When do the charges 3 and −5 bind the state (1,2,0)?

An electron in ℝ³ has H = −½Δ − 3/r_A + 5/r_B in atomic units, with A and B fixed R apart. In ξ = (r_A+r_B)/R and η = (r_B−r_A)/R, that state has axial angular momentum m = 0, one node in ξ and 2 nodes in η. We enclose the critical distance R* beyond which its energy E is negative.

Bounds are rounded outwards (lower ones down, upper ones up). Gaps and percentages come from the printed bounds, and the last table's shares are rounded down.

Far apart it is A's n = 4 parabolic state with n₁ = 1 and n₂ = 2, and E ≈ −9/32 + 5/R + 10/R², whose first two terms cancel at R = 160/9. By scaling, a level once bound stays so as R grows. At zero energy, 2r_Ar_B·H splits into X = −∂(ξ²−1)∂ + 2Rξ and Y = −∂(1−η²)∂ − 8Rη. The state is bound exactly when X's second eigenvalue α and Y's third β have α + β < 0.
Put κ² = 4R and x = κ(ξ−1). Expand in Laguerre functions, f = e^(−x/2) Σ cₖLₖ(x). X is the diagonal κ(2k+1) + κ²/2 + ¼, plus D†D with D = x d/dx + ½. D†D is a sum of squares, Σ ¼[k·cₖ₋₁ − (k+1)cₖ₊₁]². On series Σ (2l+1)uₗPₗ(η) of Legendre polynomials, Y has the form Σ [(2l+1)(l²+l−8R)uₗ² + 8R(l+1)(uₗ−uₗ₊₁)²]. Dropping squares lowers every eigenvalue, setting coefficients to zero raises it, and the negative pivots of Gaussian elimination count a form's negative eigenvalues. Forms are shown rounded, but their pivots come from the exact ones.

Take κ = 8.3, so R = 17.2225, and drop the squares that reach k ≥ 3 or l ≥ 12. X − 59 leaves a tail ≥ 33.7 and
−16.01c₀² + 0.595c₁² + 17.20c₂² + 0.25c₁² + 0.25(c₀ − 2c₂)²,
with the pivots −15.8 (c₀), 0.845 (c₁), 18.2 (c₂), so α ≥ 59. Y + 59 leaves a tail ≥ 77.2 and this matrix:
l | diagonal | to l+1 | pivot
0 | 59 | −137.8 | 59.0
1 | 183 | −275.6 | −139
2 | 325 | −413.3 | 872
3 | 497 | −551.1 | 301
4 | 711 | −688.9 | −298
5 | 979 | −826.7 | 2573
6 | 1313 | −964.5 | 1047
7 | 1725 | −1102 | 837
8 | 2227 | −1240 | 775
9 | 2831 | −1378 | 848
10 | 3549 | −1516 | 1310
11 | 2740 | – | 986
With 2 negative pivots, β ≥ −59, so R* ≥ 17.2225.

Take κ = 8.6, so R = 18.49, and zero the coefficients with k ≥ 3 or l ≥ 12. X − 65 leaves the form
−19.17c₀² − 1.97c₁² + 15.23c₂² + 0.25c₁² + 0.25(c₀ − 2c₂)² + 0.25(2c₁)² + 0.25(3c₂)²,
with the pivots −18.9 (c₀), −0.720 (c₁), 18.5 (c₂), so α < 65. Y + 65 leaves this matrix:
l | diagonal | to l+1 | pivot
0 | 65 | −147.9 | 65.0
1 | 201 | −295.8 | −136
2 | 355 | −443.8 | 1000
3 | 539 | −591.7 | 342
4 | 765 | −739.6 | −258
5 | 1045 | −887.5 | 3163
6 | 1391 | −1035 | 1142
7 | 1815 | −1183 | 876
8 | 2329 | −1331 | 731
9 | 2945 | −1479 | 520
10 | 3675 | −1627 | −535
11 | 4531 | – | 9480
With 3 negative pivots, β < −65, so R* < 18.49.

With R tuned, longer cuts close in on R*:
Laguerre terms | Legendre terms | R* ≥ | R* < | gap/R* | time
3 | 4 | 7.89 | none | – | 10 ms
3 | 6 | 10.2 | none | – | 10 ms
3 | 8 | 15.5 | 25.0 | 53% | 20 ms
3 | 10 | 16.7 | 18.6 | 11% | 10 ms
3 | 12 | 17.65 | 18.08 | 2.4% | 20 ms
4 | 14 | 18.0330 | 18.0365 | 0.019% | 20 ms
6 | 16 | 18.036041 | 18.036066 | 0.00014% | 30 ms
9 | 18 | 18.0360629 | 18.0360633 | 2.2×10⁻⁶% | 30 ms
The estimate 160/9 was 1.4% too small.

Past 18.0, separation at E < 0 encloses the energy:
R | E | share of −9/32, at least | large-R series
20 | [−0.0244, −0.0243] | 8.6% | −0.00625
23 | [−0.0557, −0.0556] | 19% | −0.0450
29 | [−0.102, −0.101] | 35% | −0.0969
36 | [−0.137, −0.136] | 48% | −0.135
54 | [−0.186, −0.185] | 65% | −0.185
90 | [−0.225, −0.224] | 79% | −0.224